A moment hierarchy for spins 1/2 and 5/2 on a pair of 6-rings joined through a linking site

Sites 1, 4, 7, 10 have spin s = 5/2; sites 2, 3, 5, 6, 8, 9, 11, 12, 13 have spin s = 1/2. H = Σ J Sᵢ·Sⱼ over 14 bonds:
J = 3 on 2–3, 5–6, 8–9, 11–12
J = 2 on 1–13, 7–13
J = 1 on 1–2, 1–6, 3–4, 4–5, 7–8, 7–12, 9–10, 10–11
It has 663,552 states and 8 site symmetries. Enclose its ground-state energy E₀.

Bounds are rounded outwards (lower ones down, upper ones up). Gaps and percentages come from the printed bounds.

Luttinger–Tisza. As a matrix, J + diag(μ) ⪰ 0 for μ = 1.17 on {1,7}, 6.42 on {2,3,5,6,8,9,11,12}, 0.59 on {4,10} and 13.66 on {13}. Then H + ½Σ μSᵢ² is a sum of squares, and E₀ ≥ −½Σ μ s(s+1) = −½(2×1.17×8.75 + 8×6.42×0.75 + 2×0.59×8.75 + 13.66×0.75) ≥ −39.783. With s² instead, unentangled states have ⟨H⟩ ≥ −19.128.

Or split H into solvable pieces and their symmetry images, and add up the minima. S(A) sums the spins on the sites A:
  S₂·S(1,3) ≥ −(1/2)×(3 + 1) = −2; likewise S₆·S(1,5), S₈·S(7,9) and S₁₂·S(7,11)
  S₃·S(2,4) ≥ −(1/2)×(3 + 1) = −2; likewise S₅·S(4,6), S₉·S(8,10) and S₁₁·S(10,12)
  2 S₁₃·S(1,7) ≥ −2×(1/2)×(5 + 1) = −6
  S₂·S₃ ≥ −(1/2)×(1/2 + 1) = −0.75; likewise S₅·S₆, S₈·S₉ and S₁₁·S₁₂
Pairs in several pieces get their full J: 3×1 = 3 on 2–3 (and pairs equivalent by symmetry). So E₀ ≥ −4×2 − 4×2 − 6 − 4×0.75 = −25. Luttinger–Tisza's optimum would make 2 S₁₃·S(1,7) ≈ −10.2, below its minimum.

Matrix-product states of spin 1/2 keeping 10 and 30 multiplets (0.6 s) certify E₀ ≤ −23.0583 and −23.0586. From below, minimize ⟨H⟩ over moments that obey ⟨O†O⟩ ≥ 0 for O in a growing span of operators, and two commutator conditions that any ground state meets. Quadratics are Sᵢ·Sⱼ, Sᵢ×Sⱼ and the symmetric traceless tensors SᵢᵃSⱼᵇ (also with i = j). Gaps are relative to the best trial energy, −23.0586:
  the identity and the 13 spins, which is Luttinger–Tisza with the best μ (23 moments, <0.1 s): E₀ ≥ −39.741, gap 72%
  + quadratics on the 14 bonds (91 moments, <0.1 s): E₀ ≥ −23.467, gap 1.8%
  + quadratics on 31 pairs within distance 2 (241 moments, 0.1 s): E₀ ≥ −23.191, gap 0.57%
  + quadratics on all 78 pairs (498 moments, 0.5 s): E₀ ≥ −23.106, gap 0.21%
  + ⟨[H, Sᵢ·Sⱼ×Sₖ]⟩ = 0 (498 moments, 0.4 s): E₀ ≥ −23.098, gap 0.17%
  + ⟨[O†, [H, O]]⟩ ≥ 0 (498 moments, 2 s): E₀ ≥ −23.085, gap 0.11%
  + Sᵢ(Sⱼ·Sₖ) and Sᵢ·Sⱼ×Sₖ on connected sites (770 moments, 2 s): E₀ ≥ −23.0650, gap 0.028%
So −1.77424 ≤ E₀/13 ≤ −1.77373. Entanglement gains at least −19.128 + 23.0586 = 3.9306, and the enclosure's width, 0.0064, is 0.16% of that.

The quadratics gain 16.635 in reaching −23.106. That bound falls to −23.193 (under 1% of the gain lost) without Sᵢ·Sⱼ, falls to −23.221 (under 1% of the gain lost) without Sᵢ×Sⱼ and barely changes without the tensors.

Uncertified mean ⟨Sᵢ·Sⱼ⟩ in the last relaxation (trial state in brackets), for 31 of the 78 pairs:
  distance 1: −1.52 (−1.52) on 4 pairs like 1–2, −1.47 (−1.47) on 2 pairs like 1–13, −0.41 (−0.41) on 4 pairs like 2–3, −1.54 (−1.54) on 4 pairs like 3–4
  distance 2: 1.12 (1.12) on 4 pairs like 1–3, 5.63 (5.63) on 1–7, 1.15 (1.15) on 4 pairs like 2–4
  distance 3: −7.08 (−7.08) on 2 pairs like 1–4
  distance 4: 0.91 (0.91) on 4 pairs like 1–9
  distance 5: −6.10 (−6.10) on 2 pairs like 1–10
The pieces' gap of 8.4% arises as the trial state's unrounded correlations give S₂·S(1,3) ≈ −1.93 against −2, S₃·S(2,4) ≈ −1.95 against −2, 2 S₁₃·S(1,7) ≈ −5.87 against −6 and S₂·S₃ ≈ −0.41 against −0.75.

With ⟨H⟩ at most the trial energy, quadratics and commutators certify that in any ground state ⟨Sᵢ·Sⱼ⟩, averaged over the 2 pairs like 1–13, is in [−1.48, −1.45], below the unentangled limit −1.25. Likewise S(S+1) ≤ 1.6, so the total spin is 1/2. As no loop is frustrated, Lieb–Mattis agrees.